# Finding the square that refutes an approximate density matrix: 7 electrons in 5 orbitals of MnS(CO)₃ with its Mn–S bond stretched to 3.55 Å

MnS(CO)₃, tetrahedral at the metal, with its Mn–S bond stretched from 2.06 to 3.55 Å. Bond lengths in Å: C3–O4 1.15. We keep 7 electrons in 5 localized ROHF/6-31G orbitals of the doublet, and freeze the other 76. Filled in the mean field: 1 = sp(C3), 2 = π(C3–O4), 3 = py(S). Half filled: 4 = pz(S). Empty: 5 = π*(C3–O4).

H = Σ h_pq E_pq + ½ Σ (pq|rs) (E_pq E_rs − δ_qr E_ps), where E_pq = a†_p↑ a_q↑ + a†_p↓ a_q↓. It is defined by these rounded integrals, in units of 10 millihartree, with h_pq = h_qp and (pq|rs) = (qp|rs) = (rs|pq). Any others are zero.
h11 = −254, h22 = −237, h33 = −152, h44 = −151, h55 = −208, h12 = −1, h13 = 2, h15 = −2, h23 = 1, h25 = −10, h34 = −1, h35 = 5
(11|11) = 65, (11|22) = 37, (11|33) = 14, (11|44) = 12, (11|55) = 50, (22|22) = 63, (22|33) = 11, (22|44) = 10, (22|55) = 51, (33|33) = 39, (33|44) = 37, (33|55) = 13, (44|44) = 46, (44|55) = 12, (55|55) = 55
(12|12) = 2, (15|15) = 7, (25|25) = 15, (34|34) = 2
(11|15) = −1, (11|23) = −1, (11|25) = 11, (11|35) = −3, (22|23) = 1, (22|25) = −12, (22|35) = −3, (33|15) = 1, (33|25) = 1, (33|35) = 2, (44|15) = 1, (44|25) = 1, (44|35) = 2, (55|25) = 2, (55|35) = −3
(12|15) = 3, (13|15) = −1, (23|25) = −1

Proved bounds are rounded outwards. Means, estimates and other approximate numbers below are rounded one at a time, so a list of them can miss its exact total in the last digit, and one that shows as zero may just be small.

Several common approximations to the lowest energy E of 7 electrons aren't the energy of any state, so they can fall below E. When one does, its one- and two-electron density matrices must give a negative mean to some operator that is really nonnegative. The aim is to find a simple one, a square |A|² = A†A, since the same squares are what a rigorous lower bound would need.

## A trial state

H is small enough to diagonalize numerically, so we use the ground state and its energy to choose a short trial state, allowing up to six configurations and 20 determinants in all. For an upper bound, mix these configurations, where |222↑0⟩ means a†_1↑ a†_1↓ a†_2↑ a†_2↓ a†_3↑ a†_3↓ a†_4↑ acting on the vacuum, and so on:
φ1 = |222↑0⟩
φ2 = |202↑2⟩
φ3 = |022↑2⟩
φ4 = |22↑20⟩
φ5 = |2↑2↑↓⟩ − |2↓2↑↑⟩
φ6 = |22↑↑↓⟩ − |22↓↑↑⟩
The determinant |222↑0⟩ has the energy −2·254 − 2·237 − 2·152 − 151 + 65 + 63 + 39 + 4·37 + 4·14 + 2·12 + 4·11 + 2·10 + 2·37 − 2·2 − 2 = −910. By the Slater–Condon rules, the lower triangle of ⟨φi|H + 910|φj⟩ is
φ1: 0
φ2: 15, 104
φ3: 7, 2, 108
φ4: 1, 0, 0, 2
φ5: 0, −28, 6, 0, 118
φ6: 2, −2, −2, 0, 0, 48
Take ψ = 100 φ1 − 15 φ2 − 6 φ3 − 20 φ4 − 3 φ5 − 4 φ6. Then ⟨ψ|H + 910|ψ⟩ = −31362 and ⟨ψ|ψ⟩ = 10711, so E ≤ −910 − 31362/10711 ≤ −912.92.

## Three approximations

For each excited configuration φk, let v be its matrix element with φ1, d its diagonal element in the matrix above, and s = ⟨φk|φk⟩. Second-order (Epstein–Nesbet) perturbation theory gives it the amplitude −v/d and lowers the energy by v²/d. Treating the excitations as independent solves each 2 × 2 problem with φ1 exactly, which lowers the energy by √((d/2s)² + v²/s) − d/2s. The coupled electron pair approximation CEPA(0) keeps the couplings between the excitations, and solves Σ_l K_kl t_l = −v_k, with K the excited configurations' block of the matrix above. Each excitation then lowers the energy by −v t. We confine all three methods to these configurations, which we picked from the single and double excitations of φ1 in the ground state.

| configuration | v | d | s | second order | independent | CEPA(0) t | −v t |
| --- | --- | --- | --- | --- | --- | --- | --- |
| φ2 | 15 | 104 | 1 | 2.163 | 2.120 | −0.152965 | 2.294 |
| φ3 | 7 | 108 | 1 | 0.454 | 0.452 | −0.0611 | 0.428 |
| φ4 | 1 | 2 | 1 | 0.500 | 0.414 | −0.500 | 0.500 |
| φ5 | 0 | 118 | 2 | 0.000 | 0.000 | −0.033 | 0.000 |
| φ6 | 2 | 48 | 2 | 0.083 | 0.083 | −0.0506 | 0.101 |

The energies are about −913.20 from second-order perturbation theory, −913.07 from independent excitations and −913.32 from CEPA(0). Diagonalizing gives E ≈ −913.15 (computed, not proved), so two of them are too low. Consider second-order perturbation theory.

## Its density matrices

For u = φ1 + t φk, and E₁ the energy of φ1, ⟨u|H − E₁|u⟩ is 2tv + t²d, which is −v²/d at t = −v/d. So the method's energy is Σ w ⟨u|H|u⟩ for these unnormalized vectors u and weights w, with the amplitudes rounded:
u1 = φ1 − 0.144 φ2, with w = 1
u2 = φ1 − 0.065 φ3, with w = 1
u3 = φ1 − 0.5 φ4, with w = 1
u4 = φ1 − 0.042 φ6, with w = 1
u5 = φ1, with w = −3.278489
The last weight makes Σ w ⟨u|u⟩ = 1. With these rounded amplitudes, taking the means of all one- and two-electron operators by the same rule gives the energy −913.20 and the occupations (1.992, 1.959, 1.746, 1.250, 0.053), after rounding. Only φ1 has a negative weight. So a square can be negative only if it is smaller on the other vectors, taken together, than on φ1, for their lengths.

## The search

Let P_pp = a_p↓ a_p↑ and P_pq = a_q↓ a_p↑ + a_p↓ a_q↑ remove singlet pairs, let R_pq = (√2 a_q↑ a_p↑, a_q↓ a_p↑ + a_q↑ a_p↓, √2 a_q↓ a_p↓) remove a triplet pair, and let S_pq = ½ a_p† σ a_q, with σ the Pauli matrices. Write P12 for P_pq with p = 1 and q = 2, and so on, and sum a vector's square over its components. Squares of the P and R make up the D condition, those of their adjoints the Q condition, and those of the E and S the G condition. In each of the six types P, R, P†, R†, E and S, start from an operator A that annihilates φ1, and an operator B that takes φ1, or another configuration, to the same place as A takes an excited configuration. The mean of |A + cB|² is least at c = −⟨A†B⟩/⟨B†B⟩, where it is ⟨A†A⟩ − ⟨A†B⟩²/⟨B†B⟩. To find such pairs, compute these means for every A that annihilates φ1 and every B of its type that doesn't, apart from the E_pp and S_pp.

Of the 33 pairs with |⟨A†B⟩| > 0.02 and ⟨B†B⟩ > 0.1, the table has the eight with the largest ⟨A†B⟩²/⟨B†B⟩, taking at most two of each type.

| A | B | ⟨A†A⟩ | ⟨A†B⟩ | ⟨B†B⟩ | least mean |
| --- | --- | --- | --- | --- | --- |
| P44 | P34 | 0.25000 | 0.50000 | 0.99824 | −0.0004 |
| P22† | P55† | 0.0207 | −0.1440 | 0.9715 | −0.0006 |
| P35† | P45† | 0.25706 | −0.50000 | 0.72327 | −0.0886 |
| R35† | R45† | 0.75000 | −1.50000 | 2.16983 | −0.2869 |
| E31 | E41 | 0.2535 | −0.5000 | 0.7458 | −0.0817 |
| E32 | E42 | 0.2535 | −0.5000 | 0.7293 | −0.0893 |
| S31 | S41 | 0.1901 | −0.3750 | 0.5593 | −0.0613 |
| S32 | S42 | 0.1901 | −0.3750 | 0.5469 | −0.0670 |

An operator can take part in several excitations, and then it needs a partner for each. So in each type, take up to ten operators from the leading pairs, and try every set of two to four of them that has an A and a B and is connected by means above 0.02 in size. The best set is the one whose matrix of means ⟨X†Y⟩ has the lowest eigenvalue, after a penalty for each extra operator. Of the 55 sets tried, here is the best in each type, unless it has only two operators, with the lower triangle of its matrix of means.

For removing a singlet pair:
P44: 0.2500
P33: 0.0000, 0.7465
P34: 0.5000, 0.5000, 0.9982
Before rounding, its lowest eigenvalue is about −0.0751.

## A negative square

Among the best sets of each type, the most negative eigenvalue is about −0.1996, and comes from adding a triplet pair. Rounding its eigenvector gives the square
|R35† + 0.63 R45†|²
Its matrix elements ⟨u|·|u⟩ in u1, u2, u3, u4 and u5 are about 1.19070, 1.19070, 0.05070, 1.19280 and 1.19070. With their weights these add up to about −0.27880, and exact arithmetic confirms that the sum is negative. In ψ, which is a real state, the same square has the mean 0.52066.

## Result

So it is proved that no state, pure or mixed, has these density matrices: they break the Q condition. The lowest eigenvalues of the whole D, Q and G matrices, in these operators, are about −0.0846, −0.2201 and −0.1423. Imposing all three conditions and minimizing gives a lower bound of about −913.16 (computed, not proved), which rules out the approximate energy too, by 0.04.

# The same method for 4 electrons in 5 orbitals of ScH₂⁺

ScH₂⁺, bent to 120°. It lies in the yz plane. Bond lengths in Å: Sc–H2, Sc–H3 1.78. We keep 4 electrons in 5 localized RHF/def2-SVP orbitals, and freeze the other 18. Filled in the mean field: 1 = σ(Sc–H2), 2 = σ(Sc–H3). Empty: 3 = dz²(Sc), 4 = σ*(Sc–H2), 5 = σ*(Sc–H3). Only the repulsion integrals that round to at least 20 millihartree in size are kept, and the mean field of the others is included in h.

H = Σ h_pq E_pq + ½ Σ (pq|rs) (E_pq E_rs − δ_qr E_ps), where E_pq = a†_p↑ a_q↑ + a†_p↓ a_q↓. It is defined by these rounded integrals, in units of 5 millihartree, with h_pq = h_qp and (pq|rs) = (qp|rs) = (rs|pq). Any others are zero.
h11 = −318, h22 = −318, h33 = −293, h44 = −254, h55 = −254, h12 = −2, h15 = 5, h24 = 5, h34 = −2, h35 = −2, h45 = 12
(11|11) = 104, (11|22) = 44, (11|33) = 66, (11|44) = 78, (11|55) = 57, (22|22) = 104, (22|33) = 66, (22|44) = 57, (22|55) = 78, (33|33) = 110, (33|44) = 83, (33|55) = 83, (44|44) = 84, (44|55) = 70, (55|55) = 84
(14|14) = 20, (25|25) = 20, (45|45) = 4
(11|14) = −19, (11|15) = −5, (11|25) = 9, (22|14) = 9, (22|24) = −5, (22|25) = −19, (33|14) = 16, (33|15) = −6, (33|24) = −6, (33|25) = 16, (33|45) = −13, (44|15) = −6, (44|25) = 11, (44|45) = −8, (55|14) = 11, (55|24) = −6, (55|45) = −8
(14|45) = −5, (25|45) = −5

Several common approximations to the lowest energy E of 4 electrons aren't the energy of any state, so they can fall below E.

## A trial state

H is small enough to diagonalize numerically, so we use the ground state and its energy to choose a short trial state, allowing up to six configurations and 20 determinants in all. For an upper bound, mix these configurations, where |↑20↓0⟩ means a†_1↑ a†_2↑ a†_2↓ a†_4↓ acting on the vacuum, and so on:
φ1 = |22000⟩
φ2 = |20002⟩ + |02020⟩
φ3 = |2↑00↓⟩ − |2↓00↑⟩ + |↑20↓0⟩ − |↓20↑0⟩
φ4 = |2↑0↓0⟩ − |2↓0↑0⟩ + |↑200↓⟩ − |↓200↑⟩
φ5 = |200↑↓⟩ − |200↓↑⟩ + |020↑↓⟩ − |020↓↑⟩
The determinant |22000⟩ has the energy −2·318 − 2·318 + 104 + 104 + 4·44 = −888. By the Slater–Condon rules, the lower triangle of ⟨φi|H + 888|φj⟩ is
φ1: 0
φ2: 40, 320
φ3: −4, 72, 336
φ4: 0, −20, 56, 260
φ5: 0, 16, −24, 116, 688
Take ψ = 100 φ1 − 13 φ2 + 4 φ3 − 2 φ4 + φ5. Then ⟨ψ|H + 888|ψ⟩ = −56512 and ⟨ψ|ψ⟩ = 10422, so E ≤ −888 − 56512/10422 ≤ −893.42.

## Three approximations

| configuration | v | d | s | second order | independent | CEPA(0) t | −v t |
| --- | --- | --- | --- | --- | --- | --- | --- |
| φ2 | 40 | 320 | 2 | 5.000 | 4.853 | −0.137336 | 5.493 |
| φ3 | −4 | 336 | 4 | 0.048 | 0.048 | 0.046 | 0.184 |
| φ4 | 0 | 260 | 4 | 0.000 | 0.000 | −0.024 | 0.000 |
| φ5 | 0 | 688 | 4 | 0.000 | 0.000 | 0.009 | 0.000 |

The energies are about −893.05 from second-order perturbation theory, −892.90 from independent excitations and −893.68 from CEPA(0). Diagonalizing gives E ≈ −893.54 (computed, not proved), so one of them is too low. Consider CEPA(0).

## Its density matrices

The linear equations make ⟨u|H − E₁|u⟩ stationary, for u = φ1 + Σ t φ and E₁ the energy of φ1, and its value is then Σ v t. So the method's energy is Σ w ⟨u|H|u⟩ for these unnormalized vectors u and weights w, with the amplitudes rounded:
u1 = φ1 − 0.137 φ2 + 0.046 φ3 − 0.024 φ4 + 0.009 φ5, with w = 1
u2 = φ1, with w = −0.04863
With these rounded amplitudes, taking the means of all one- and two-electron operators by the same rule gives the energy −893.68 and the occupations (1.957, 1.957, 0.000, 0.043, 0.043), after rounding. Only φ1 has a negative weight. So a square can be negative only if it is smaller on u1 than on φ1, for their lengths.

## The search

Of the 64 pairs with |⟨A†B⟩| > 0.02 and ⟨B†B⟩ > 0.1, the table has the eight with the largest ⟨A†B⟩²/⟨B†B⟩, taking at most two of each type.

| A | B | ⟨A†A⟩ | ⟨A†B⟩ | ⟨B†B⟩ | least mean |
| --- | --- | --- | --- | --- | --- |
| P44 | P11 | 0.01877 | −0.13700 | 0.97568 | −0.0005 |
| P55 | P22 | 0.01877 | −0.13700 | 0.97568 | −0.0005 |
| P11† | P44† | 0.0189 | −0.1370 | 0.9755 | −0.0003 |
| P22† | P55† | 0.0189 | −0.1370 | 0.9755 | −0.0003 |
| E14 | E41 | 0.0462 | −0.2740 | 1.9597 | 0.0079 |
| E25 | E52 | 0.0462 | −0.2740 | 1.9597 | 0.0079 |
| S14 | S41 | 0.0283 | 0.2055 | 1.4634 | −0.0006 |
| S25 | S52 | 0.0283 | 0.2055 | 1.4634 | −0.0006 |

Of the 201 sets tried, here is the best in each type, unless it has only two operators, with the lower triangle of its matrix of means.

For removing a triplet pair:
R14: 0.0039
R15: −0.0140, 0.1258
R12: −0.1415, 0.2369, 5.7405
Before rounding, its lowest eigenvalue is about −0.0001.

For adding a singlet pair:
P11†: 0.0189
P14†: 0.0130, 0.0098
P44†: −0.1370, −0.0916, 0.9755
P45†: 0.0180, 0.0488, 0.0069, 1.9142
Before rounding, its lowest eigenvalue is about −0.0007.

For adding a triplet pair:
R14†: 0.0039
R15†: 0.0140, 0.1258
R45†: −0.1415, −0.2369, 5.7405
Before rounding, its lowest eigenvalue is about −0.0001.

## A negative square

Among the best sets of each type, the most negative eigenvalue is about −0.0007, and comes from adding a singlet pair. Rounding its eigenvector gives the square
|P11† + 0.54 P14† + 0.19 P44† − 0.02 P45†|²
Its matrix elements ⟨u|·|u⟩ in u1 and u2 are about 0.00096 and 0.03690. With their weights these add up to about −0.00083, and exact arithmetic confirms that the sum is negative. In ψ, which is a real state, the same square has the mean 0.00108.

## Result

So it is proved that no state, pure or mixed, has these density matrices: they break the Q condition. The lowest eigenvalues of the whole D, Q and G matrices, in these operators, are about −0.0008, −0.0009 and −0.0018. Imposing all three conditions and minimizing gives a lower bound of about −893.72 (computed, not proved), which is 0.04 below the approximate energy. So these squares rule out the method's density matrices, but this bound doesn't rule out its energy.

# The same method for 6 electrons in 6 orbitals of oxazole with its C2–H7 bond stretched to 1.65 Å

Oxazole (C₃H₃NO, SMILES c1cocn1, with its heavy atoms numbered from the left), with its C2–H7 bond stretched from 1.07 to 1.65 Å. Bond lengths in Å: C1–C2 1.36; C4–N 1.29. We keep 6 electrons in 6 localized RHF/6-31G orbitals, and freeze the other 30. Filled in the mean field: 1 = σ(C2–H7), 2 = π(C4–N), 3 = π(C1–C2). Empty: 4 = σ*(C2–H7), 5 = π*(C4–N), 6 = π*(C1–C2). Only the repulsion integrals that round to at least 30 millihartree in size are kept, and the mean field of the others is included in h.

H = Σ h_pq E_pq + ½ Σ (pq|rs) (E_pq E_rs − δ_qr E_ps), where E_pq = a†_p↑ a_q↑ + a†_p↓ a_q↓. It is defined by these rounded integrals, in units of 10 millihartree, with h_pq = h_qp and (pq|rs) = (qp|rs) = (rs|pq). Any others are zero.
h11 = −211, h22 = −187, h33 = −205, h44 = −170, h55 = −150, h66 = −174, h14 = −28, h23 = −8, h25 = 5, h26 = −6, h35 = −6, h36 = 13, h56 = 3
(11|11) = 55, (11|22) = 18, (11|33) = 32, (11|44) = 54, (11|55) = 19, (11|66) = 34, (22|22) = 48, (22|33) = 27, (22|44) = 18, (22|55) = 47, (22|66) = 29, (33|33) = 44, (33|44) = 32, (33|55) = 27, (33|66) = 44, (44|44) = 57, (44|55) = 19, (44|66) = 33, (55|55) = 49, (55|66) = 29, (66|66) = 47
(14|14) = 17, (25|25) = 13, (26|26) = 3, (36|36) = 13, (56|56) = 3
(11|14) = 3, (11|26) = 3, (11|35) = 4, (11|36) = −9, (11|56) = −3, (22|14) = 3, (22|25) = −5, (22|26) = −6, (22|35) = −4, (22|36) = 3, (22|56) = 4, (33|14) = 9, (33|26) = 4, (33|35) = 4, (44|26) = 3, (44|35) = 3, (44|36) = −9, (44|56) = −3, (55|14) = 4, (55|26) = −5, (55|35) = −5, (66|14) = 10, (66|25) = −3, (66|26) = 4, (66|35) = 4
(14|36) = −4, (23|25) = −3, (23|36) = 3, (25|56) = −4, (36|56) = 4

Several common approximations to the lowest energy E of 6 electrons aren't the energy of any state, so they can fall below E.

## A trial state

H is small enough to diagonalize numerically, so we use the ground state and its energy to choose a short trial state, allowing up to six configurations and 20 determinants in all. For an upper bound, mix these configurations, where |↑2↑↓0↓⟩ means a†_1↑ a†_2↑ a†_2↓ a†_3↑ a†_4↓ a†_6↓ acting on the vacuum, and so on:
φ1 = |222000⟩
φ2 = |022200⟩
φ3 = |220002⟩
φ4 = |202020⟩
φ5 = |↑2↑↓0↓⟩ − |↑2↓↓0↑⟩ − |↓2↑↑0↓⟩ + |↓2↓↑0↑⟩
φ6 = |202002⟩
The determinant |222000⟩ has the energy −2·211 − 2·187 − 2·205 + 55 + 48 + 44 + 4·18 + 4·32 + 4·27 = −751. By the Slater–Condon rules, the lower triangle of ⟨φi|H + 751|φj⟩ is
φ1: 0
φ2: 17, 84
φ3: 13, 0, 75
φ4: 13, 0, 0, 79
φ5: 16, 16, 16, 0, 420
φ6: 3, 0, 0, 3, 0, 131
Take ψ = 100 φ1 − 18 φ2 − 15 φ3 − 15 φ4 − 2 φ5 − 2 φ6. Then ⟨ψ|H + 751|ψ⟩ = −80438 and ⟨ψ|ψ⟩ = 10794, so E ≤ −751 − 80438/10794 ≤ −758.45.

## Three approximations

| configuration | v | d | s | second order | independent | CEPA(0) t | −v t |
| --- | --- | --- | --- | --- | --- | --- | --- |
| φ2 | 17 | 84 | 1 | 3.440 | 3.310 | −0.19778 | 3.362 |
| φ3 | 13 | 75 | 1 | 2.253 | 2.189 | −0.16818 | 2.186 |
| φ4 | 13 | 79 | 1 | 2.139 | 2.084 | −0.16383 | 2.130 |
| φ5 | 16 | 420 | 4 | 0.610 | 0.606 | −0.02415 | 0.386 |
| φ6 | 3 | 131 | 1 | 0.069 | 0.069 | −0.019 | 0.057 |

The energies are about −759.51 from second-order perturbation theory, −759.26 from independent excitations and −759.12 from CEPA(0). Diagonalizing gives E ≈ −759.09 (computed, not proved), so all three are too low. Consider second-order perturbation theory.

## Its density matrices

For u = φ1 + t φk, and E₁ the energy of φ1, ⟨u|H − E₁|u⟩ is 2tv + t²d, which is −v²/d at t = −v/d. So the method's energy is Σ w ⟨u|H|u⟩ for these unnormalized vectors u and weights w, with the amplitudes rounded:
u1 = φ1 − 0.202 φ2, with w = 1
u2 = φ1 − 0.173 φ3, with w = 1
u3 = φ1 − 0.165 φ4, with w = 1
u4 = φ1 − 0.038 φ5, with w = 1
u5 = φ1 − 0.023 φ6, with w = 1
u6 = φ1, with w = −4.104263
With these rounded amplitudes, taking the means of all one- and two-electron operators by the same rule gives the energy −759.51 and the occupations (1.913, 1.944, 1.934, 0.087, 0.054, 0.067), after rounding. Only φ1 has a negative weight. So a square can be negative only if it is smaller on the other vectors, taken together, than on φ1, for their lengths.

## The search

Of the 26 pairs with |⟨A†B⟩| > 0.02 and ⟨B†B⟩ > 0.1, the table has the eight with the largest ⟨A†B⟩²/⟨B†B⟩, taking at most two of each type.

| A | B | ⟨A†A⟩ | ⟨A†B⟩ | ⟨B†B⟩ | least mean |
| --- | --- | --- | --- | --- | --- |
| P44 | P11 | 0.0408 | −0.2020 | 0.9534 | −0.0020 |
| P66 | P33 | 0.03046 | −0.17300 | 0.96429 | −0.0006 |
| P11† | P44† | 0.0408 | −0.2020 | 0.9534 | −0.0020 |
| P33† | P66† | 0.02993 | −0.17300 | 0.96377 | −0.0011 |
| E14 | E41 | 0.0932 | −0.4040 | 1.9184 | 0.0081 |
| E36 | E63 | 0.0714 | −0.3460 | 1.9391 | 0.0097 |
| S14 | S41 | 0.0612 | 0.3030 | 1.4301 | −0.0030 |
| S36 | S63 | 0.0449 | 0.2595 | 1.4456 | −0.0017 |

Of the 35 sets tried, here is the best in each type, unless it has only two operators, with the lower triangle of its matrix of means.

For removing a singlet pair:
P55: 0.0272
P66: 0.0000, 0.0305
P22: −0.1650, −0.0230, 0.9722
P33: 0.0000, −0.1730, 0.0000, 0.9643
Before rounding, its lowest eigenvalue is about −0.0047.

For adding a singlet pair:
P22†: 0.0278
P33†: 0.0000, 0.0299
P55†: −0.1650, 0.0000, 0.9728
P66†: −0.0230, −0.1730, 0.0000, 0.9638
Before rounding, its lowest eigenvalue is about −0.0049.

For moving an electron:
E14: 0.0932
E36: 0.0000, 0.0714
E41: −0.4040, 0.1520, 1.9184
E63: 0.1520, −0.3460, 0.0000, 1.9391
Before rounding, its lowest eigenvalue is about −0.0580.

## A negative square

Among the best sets of each type, the most negative eigenvalue is about −0.0580, and comes from moving an electron. Rounding its eigenvector gives the square
|E14 − 0.99 E36 + 0.28 E41 − 0.25 E63|²
Its matrix elements ⟨u|·|u⟩ in u1, u2, u3, u4, u5 and u6 are about 0.14227, 0.17389, 0.28947, 0.14603, 0.28188 and 0.28180. With their weights these add up to about −0.12304, and exact arithmetic confirms that the sum is negative. In ψ, which is a real state, the same square has the mean 0.03056.

## Result

So it is proved that no state, pure or mixed, has these density matrices: they break the G condition. The lowest eigenvalues of the whole D, Q and G matrices, in these operators, are about −0.0047, −0.0049 and −0.0580. Imposing all three conditions and minimizing gives a lower bound of about −759.65 (computed, not proved), which is 0.14 below the approximate energy. So these squares rule out the method's density matrices, but this bound doesn't rule out its energy.

# The same method for 6 electrons in 6 orbitals of oxazole with its C2–H7 bond stretched to 2.35 Å

Oxazole (C₃H₃NO, SMILES c1cocn1, with its heavy atoms numbered from the left), with its C2–H7 bond stretched from 1.07 to 2.35 Å. Bond lengths in Å: C1–C2 1.36; C4–N 1.29. We keep 6 electrons in 6 localized RHF/6-31G orbitals, and freeze the other 30. Filled in the mean field: 1 = σ(C2–H7), 2 = π(C4–N), 3 = π(C1–C2). Empty: 4 = σ*(C2–H7), 5 = π*(C4–N), 6 = π*(C1–C2). Only the repulsion integrals that round to at least 30 millihartree in size are kept, and the mean field of the others is included in h.

H = Σ h_pq E_pq + ½ Σ (pq|rs) (E_pq E_rs − δ_qr E_ps), where E_pq = a†_p↑ a_q↑ + a†_p↓ a_q↓. It is defined by these rounded integrals, in units of 10 millihartree, with h_pq = h_qp and (pq|rs) = (qp|rs) = (rs|pq). Any others are zero.
h11 = −181, h22 = −186, h33 = −200, h44 = −163, h55 = −148, h66 = −168, h14 = −32, h23 = −8, h25 = 5, h26 = −5, h35 = −5, h36 = 10, h56 = −2
(11|11) = 45, (11|22) = 17, (11|33) = 29, (11|44) = 46, (11|55) = 18, (11|66) = 31, (22|22) = 49, (22|33) = 28, (22|44) = 17, (22|55) = 47, (22|66) = 29, (33|33) = 44, (33|44) = 29, (33|55) = 27, (33|66) = 44, (44|44) = 49, (44|55) = 18, (44|66) = 30, (55|55) = 49, (55|66) = 29, (66|66) = 47
(14|14) = 18, (25|25) = 14, (26|26) = 3, (36|36) = 13, (56|56) = 3
(11|14) = 3, (11|26) = 3, (11|35) = 3, (11|36) = −8, (22|14) = 4, (22|25) = −5, (22|26) = −6, (22|35) = −4, (22|36) = 3, (22|56) = 4, (33|14) = 10, (33|26) = 4, (33|35) = 4, (44|26) = 3, (44|35) = 3, (44|36) = −8, (55|14) = 5, (55|26) = −5, (55|35) = −5, (66|14) = 12, (66|26) = 4, (66|35) = 4
(14|36) = −5, (23|25) = −3, (23|36) = 3, (25|56) = −4, (36|56) = 4

Several common approximations to the lowest energy E of 6 electrons aren't the energy of any state, so they can fall below E.

## A trial state

H is small enough to diagonalize numerically, so we use the ground state and its energy to choose a short trial state, allowing up to six configurations and 20 determinants in all. For an upper bound, mix these configurations, where |↑2↑↓0↓⟩ means a†_1↑ a†_2↑ a†_2↓ a†_3↑ a†_4↓ a†_6↓ acting on the vacuum, and so on:
φ1 = |222000⟩
φ2 = |022200⟩
φ3 = |202020⟩
φ4 = |220002⟩
φ5 = |↑2↑↓0↓⟩ − |↑2↓↓0↑⟩ − |↓2↑↑0↓⟩ + |↓2↓↑0↑⟩
φ6 = |22↑0↓0⟩ − |22↓0↑0⟩
The determinant |222000⟩ has the energy −2·181 − 2·186 − 2·200 + 45 + 49 + 44 + 4·17 + 4·29 + 4·28 = −700. By the Slater–Condon rules, the lower triangle of ⟨φi|H + 700|φj⟩ is
φ1: 0
φ2: 18, 40
φ3: 14, 0, 76
φ4: 13, 0, 0, 73
φ5: 20, 20, 0, 20, 336
φ6: 0, 0, 6, 8, 0, 74
Take ψ = 100 φ1 − 34 φ2 − 16 φ3 − 15 φ4 − 3 φ5 + 2 φ6. Then ⟨ψ|H + 700|ψ⟩ = −127743 and ⟨ψ|ψ⟩ = 11681, so E ≤ −700 − 127743/11681 ≤ −710.93.

## Three approximations

| configuration | v | d | s | second order | independent | CEPA(0) t | −v t |
| --- | --- | --- | --- | --- | --- | --- | --- |
| φ2 | 18 | 40 | 1 | 8.100 | 6.907 | −0.4385 | 7.893 |
| φ3 | 14 | 76 | 1 | 2.579 | 2.497 | −0.1869 | 2.617 |
| φ4 | 13 | 73 | 1 | 2.315 | 2.246 | −0.1755 | 2.282 |
| φ5 | 20 | 336 | 4 | 1.190 | 1.174 | −0.02297 | 0.459 |
| φ6 | 0 | 74 | 2 | 0.000 | 0.000 | 0.034 | 0.000 |

The energies are about −714.18 from second-order perturbation theory, −712.82 from independent excitations and −713.25 from CEPA(0). Diagonalizing gives E ≈ −712.29 (computed, not proved), so all three are too low. Consider CEPA(0).

## Its density matrices

The linear equations make ⟨u|H − E₁|u⟩ stationary, for u = φ1 + Σ t φ and E₁ the energy of φ1, and its value is then Σ v t. So the method's energy is Σ w ⟨u|H|u⟩ for these unnormalized vectors u and weights w, with the amplitudes rounded:
u1 = φ1 − 0.439 φ2 − 0.187 φ3 − 0.176 φ4 − 0.023 φ5 + 0.034 φ6, with w = 1
u2 = φ1, with w = −0.263094
With these rounded amplitudes, taking the means of all one- and two-electron operators by the same rule gives the energy −713.25 and the occupations (1.612, 1.930, 1.934, 0.388, 0.072, 0.064), after rounding. Only φ1 has a negative weight. So a square can be negative only if it is smaller on u1 than on φ1, for their lengths.

## The search

Of the 40 pairs with |⟨A†B⟩| > 0.02 and ⟨B†B⟩ > 0.1, the table has the eight with the largest ⟨A†B⟩²/⟨B†B⟩, taking at most two of each type.

| A | B | ⟨A†A⟩ | ⟨A†B⟩ | ⟨B†B⟩ | least mean |
| --- | --- | --- | --- | --- | --- |
| P44 | P11 | 0.1927 | −0.4390 | 0.8052 | −0.0466 |
| P55 | P22 | 0.03497 | −0.18700 | 0.96503 | −0.0013 |
| P11† | P44† | 0.1927 | −0.4390 | 0.8052 | −0.0466 |
| P22† | P55† | 0.03497 | −0.18700 | 0.96272 | −0.0014 |
| E14 | E41 | 0.38967 | −0.87800 | 1.61456 | −0.0878 |
| E25 | E52 | 0.06994 | −0.37400 | 1.92775 | −0.0026 |
| S14 | S41 | 0.28908 | 0.65850 | 1.20774 | −0.0700 |
| S25 | S52 | 0.05245 | 0.28050 | 1.44581 | −0.0020 |

Of the 36 sets tried, the best in each type has only two operators.

## A negative square

Among the best sets of each type, the most negative eigenvalue is about −0.0684, and comes from moving an electron. Rounding its eigenvector gives the square
|E14 + 0.52 E41|²
Its matrix elements ⟨u|·|u⟩ in u1 and u2 are about 0.05541 and 0.54080. With their weights these add up to about −0.08687, and exact arithmetic confirms that the sum is negative. In ψ, which is a real state, the same square has the mean 0.08594.

## Result

So it is proved that no state, pure or mixed, has these density matrices: they break the G condition. The lowest eigenvalues of the whole D, Q and G matrices, in these operators, are about −0.0363, −0.0363 and −0.0700. Imposing all three conditions and minimizing gives a lower bound of about −712.83 (computed, not proved), which rules out the approximate energy too, by 0.42.